Completing the square for a hindered plane rotor

(a) A plane rotor has H = −d²/dθ² + V with V = −(1/4) cos θ − cos 2θ − (1/2) cos 3θ, on 2π-periodic functions and in units of its rotational constant. E₀ is its lowest energy. Bound E₀ from below by factorizing H, and from above by a trial state.
(b) As in (a), with V = −(1/4) cos θ − cos 2θ − cos 3θ.

Bounds are rounded outwards (lower ones down, upper ones up). Gaps, and the percentages by which bounds miss, come from the rounded numbers as printed.

(a) The ground state has no node, so work among states even in θ. With c = cos θ ∈ [−1, 1], V = −2c³ − 2c² + 5c/4 + 1.

For real W(θ), integrating ‖ψ′ + Wψ‖² by parts gives H = A†A + U, with A = d/dθ + W and U = V + W′ − W². As A†A ≥ 0, E₀ ≥ inf U, and a number lies under U if the difference can be written with no negative term.

With W = ac sin θ, U = a²c⁴ − 2c³ + (−a² + 2a − 2)c² + 5c/4 + 1 − a, and inf U is largest near a = 1.10. For W = (21c/20) sin θ,
  W′ = 21c²/10 − 21/20 and W² = 441c²/400 − 441c⁴/400
  U = 441c⁴/400 − 2c³ − 401c²/400 + 5c/4 − 1/20
  U + 7/10 = (1 − c)[(c + 1/2)²(15/8 − 441c/400) + (c + 1)(c/8 + 281/1600) + 9/1600] ≥ 0
so E₀ ≥ −7/10 = −0.7.

With W = (bc² + ac) sin θ, U = b²c⁶ + 2abc⁵ + (a² − b²)c⁴ + (−2ab + 3b − 2)c³ + (−a² + 2a − 2)c² + (5/4 − 2b)c + 1 − a, and inf U is largest near a = 1.11 and b = 0.268. For W = (c²/3 + 7c/6) sin θ,
  W′ = c³ + 7c²/3 − 2c/3 − 7/6 and W² = −c⁶/9 − 7c⁵/9 − 5c⁴/4 + 7c³/9 + 49c²/36
  U = c⁶/9 + 7c⁵/9 + 5c⁴/4 − 16c³/9 − 37c²/36 + 7c/12 − 1/6
  U + 1/2 = (c + 1/2)²[(c − 5/6)²[(1/9)(c + 23/6)² + 1957/11988] + (1225/11988)(c − 101/210)²] + (1/16)(c − 1/2)² ≥ 0
so E₀ ≥ −1/2 = −0.5.

Upper bound. The mean energy of any trial state is at least E₀. Take ψ = 1 + c, so that ψ′ = −sin θ. Averaging over the normalized measure, ⟨cⁿ⁺²⟩/⟨cⁿ⟩ = (n + 1)/(n + 2) and odd moments vanish, so ⟨c²⟩ = 1/2 and ⟨c⁴⟩ = 3/8. Then
  norm = ⟨c² + 2c + 1⟩ = 1/2 + 1 = 3/2
  kinetic = ⟨−c² + 1⟩ = −1/2 + 1 = 1/2
  potential = ⟨−2c⁵ − 6c⁴ − 19c³/4 + 3c²/2 + 13c/4 + 1⟩ = −9/4 + 3/4 + 1 = −1/2
and E₀ ≤ (1/2 − 1/2)/(3/2) = 0.

A more flexible state does better. Take ψ = 1 + c + c², so that ψ′ = (−2c − 1) sin θ. With ⟨c⁶⟩ = 5/16 as well,
  norm = ⟨c⁴ + 2c³ + 3c² + 2c + 1⟩ = 3/8 + 3/2 + 1 = 23/8
  kinetic = ⟨−4c⁴ − 4c³ + 3c² + 4c + 1⟩ = −3/2 + 3/2 + 1 = 1
  potential = ⟨−2c⁷ − 6c⁶ − 35c⁵/4 − 13c⁴/2 − c³/4 + 7c²/2 + 13c/4 + 1⟩ = −15/8 − 39/16 + 7/4 + 1 = −25/16
and E₀ ≤ (1 − 25/16)/(23/8) = −9/46 < −0.195.

So −0.500 ≤ E₀ ≤ −0.195, a gap of 20% of the zero-point energy (1.51). Numerically (uncertified) E₀ ≈ −0.2364. On the same scale the lower bounds −0.700 and −0.500 miss it by 31% and 17%, and the upper bounds 0.000 and −0.195 by 16% and 2.7%. In the numerical state, and for the last W, ⟨A†A⟩ makes up 18% of E₀ + 1/2 and ⟨U + 1/2⟩ the other 82%.

(b) With c = cos θ ∈ [−1, 1], V = −4c³ − 2c² + 11c/4 + 1.

With W = ac² sin θ, U = a²c⁶ − a²c⁴ + (3a − 4)c³ − 2c² + (11/4 − 2a)c + 1, and inf U is largest near a = 1.25. For W = (5c²/4) sin θ,
  W′ = 15c³/4 − 5c/2 and W² = 25c⁴/16 − 25c⁶/16
  U = 25c⁶/16 − 25c⁴/16 − c³/4 − 2c² + c/4 + 1
  U + 1 = 25c⁶/16 − 25c⁴/16 − c³/4 − 2c² + c/4 + 2 = (c + 1)(1 − c)[(c + 1)[(1 − c)(25c²/16 + 25/16) + 1/4] + 3/16] ≥ 0
so E₀ ≥ −1.

Upper bound. Take ψ = 1 + c, so that ψ′ = −sin θ. Averaging over the normalized measure, ⟨cⁿ⁺²⟩/⟨cⁿ⟩ = (n + 1)/(n + 2) and odd moments vanish, so ⟨c²⟩ = 1/2 and ⟨c⁴⟩ = 3/8. Then
  norm = ⟨c² + 2c + 1⟩ = 1/2 + 1 = 3/2
  kinetic = ⟨−c² + 1⟩ = −1/2 + 1 = 1/2
  potential = ⟨−4c⁵ − 10c⁴ − 21c³/4 + 9c²/2 + 19c/4 + 1⟩ = −15/4 + 9/4 + 1 = −1/2
and E₀ ≤ (1/2 − 1/2)/(3/2) = 0.

A more flexible state does better. Take ψ = 1 + c + c², so that ψ′ = (−2c − 1) sin θ. With ⟨c⁶⟩ = 5/16 as well,
  norm = ⟨c⁴ + 2c³ + 3c² + 2c + 1⟩ = 3/8 + 3/2 + 1 = 23/8
  kinetic = ⟨−4c⁴ − 4c³ + 3c² + 4c + 1⟩ = −3/2 + 3/2 + 1 = 1
  potential = ⟨−4c⁷ − 10c⁶ − 53c⁵/4 − 15c⁴/2 + 9c³/4 + 13c²/2 + 19c/4 + 1⟩ = −25/8 − 45/16 + 13/4 + 1 = −27/16
and E₀ ≤ (1 − 27/16)/(23/8) = −11/46 < −0.239.

So −1.000 ≤ E₀ ≤ −0.239, a gap of 40% of the zero-point energy (1.92). Numerically (uncertified) E₀ ≈ −0.3259. On the same scale the lower bound misses it by 35%, and the upper bounds 0.000 and −0.239 by 17% and 4.5%. In the numerical state, ⟨A†A⟩ makes up 22% of E₀ + 1 and ⟨U + 1⟩ the other 78%.